Ground state of 21 particles with the Coulomb repulsion 1/r on an open cylinder

21 identical classical particles lie on the cylinder ρ = 1, 0 ≤ z ≤ 1 (ρ is the distance from the z axis). Each of the 210 pairs adds v = 1/r, with r the straight-line distance. Enclose the lowest energy E₀ over all configurations.

Bounds are rounded outwards (lower ones down, upper ones up). Gaps come from the printed bounds.

The tangent in r² at r = 1.62 gives v ≥ 0.92592 − 0.11761r² (rounded outwards). All points lie in a ball of squared radius 1.25, so Σ_pairs r² ≤ 551.25, and E₀ ≥ 129.6. A regular 21-gon at ρ = 1 has the distances 0.298, 0.59, 0.868, 1.127, 1.36, 1.564, 1.732, 1.862, 1.95, 1.994. Unrounded, they give v = 3.35, 1.70, 1.15, 0.888, 0.735, 0.640, 0.577, 0.537, 0.513, 0.501, so E₀ ≤ 222.5.

The best of 600 numerical descents (point group C1), with its particles grouped by place on the meridian, and with distances and energies from the unrounded positions:
particles | ρ | z | azimuths φ (°) | nearest r | Σv within
11 | 1 | 0 | 0 33 65 98 131 164 196 229 262 295 327 | 0.563 | 48.57568
10 | 1 | 1 | 15 51 87 123 159 195 231 267 303 339 | 0.618 | 38.62450
Pairs between rows add 70.69014. The total, verified and rounded up, gives E₀ ≤ 157.8904.

Let K(x, x′) = Σ_m K_m(s, s′) cos m(φ − φ′), s being the place on the meridian. If each K_m is a positive semidefinite form in a few functions of s, then Σ_ij K, with i = j included, is a sum of squares. Subtracting it and sharing the one-body terms among the pairs gives E₀ ≥ 210 min [v − 2K(x, x′) + W(x) + W(x′)] with W = −K(x, x)/20. With functions adapted to the trial configuration above, a semidefinite program picks K at sampled positions, and the minimum is then bounded rigorously on small cells that cover all positions. Its dual, the relaxed optimum, is a pair distribution that no configuration need have. The table gives its (uncertified) particle count and mean z in zones cut midway between the rows above. Gaps are relative to 21a|v′(a)| = 37.2, with a = 0.564 the median nearest distance.
functions for m = 0, 1, … | relaxed optimum | lower bound | gap | seconds
3 2 2 1 | 10.41 at ≈0, 10.59 at 1 | 147.94 | 27% | 6.5
4 3 2 2 2 1 | 10.49 at ≈0, 10.51 at 1 | 154.43 | 9.3% | 7.6
5 4 4 3 3 3 2 2 1 | 10.5 at ≈0, 10.5 at 1 | 157.501 | 1.0% | 8.3
6 5 5 5 5 5 4 4 4 3 3 2 1 | 10.5 at ≈0, 10.5 at 1 | 157.735 | 0.42% | 7.2
8 7 7 7 7 7 6 6 6 6 5 5 4 4 3 3 2 | 10.5 at ≈0, 10.5 at 1 | 157.7455 | 0.39% | 8.6

A harmonic costs nothing on a thin ring where its own sum vanishes. On the trial's largest row, the unrounded angles give Σ_ij cos m(φ − φ′) = 2×10⁻⁶, 0, 0, 0, 0, 0, 0, 0, 0, 0.0002, 121, 0.0003, 1×10⁻⁹, 0 for m = 1 to 14. Of the best kernel's gap of 0.1449 (with shares from unrounded values), 80% is the trial's Σ_ij K, led by m = 0 (80%). Passing from sampled positions to whole cells loses 3%, and the rest is pairs above the minimum.

The number n of particles with z < 0.5 is 11 in the trial and 10.5 in the best kernel's relaxed optimum. Once n is fixed, pairs with two, one or no particles there can have separate minima. For n = 11 a new kernel gives 55 × 0.7769093 + 110 × 0.755462 + 45 × 0.712343 ≥ 157.8862. One more kernel is made for n = 0 to 10 together and one for n = 12 to 21 together (22 s in all), and each n takes the best bound from any kernel, the earlier ones included:
n | E, at least
0 to 8 | 159.1102
9 | 158.5126
10 | 157.8873
11 | 157.8862
12 | 158.9859
13 | 160.2744
14 to 21 | 161.4101
Bounds above 157.8904 rule out all but n = 10 and 11 for a ground state. In all, 157.8862 ≤ E₀ ≤ 157.8904, a gap of 0.011% against the tangent's 76%.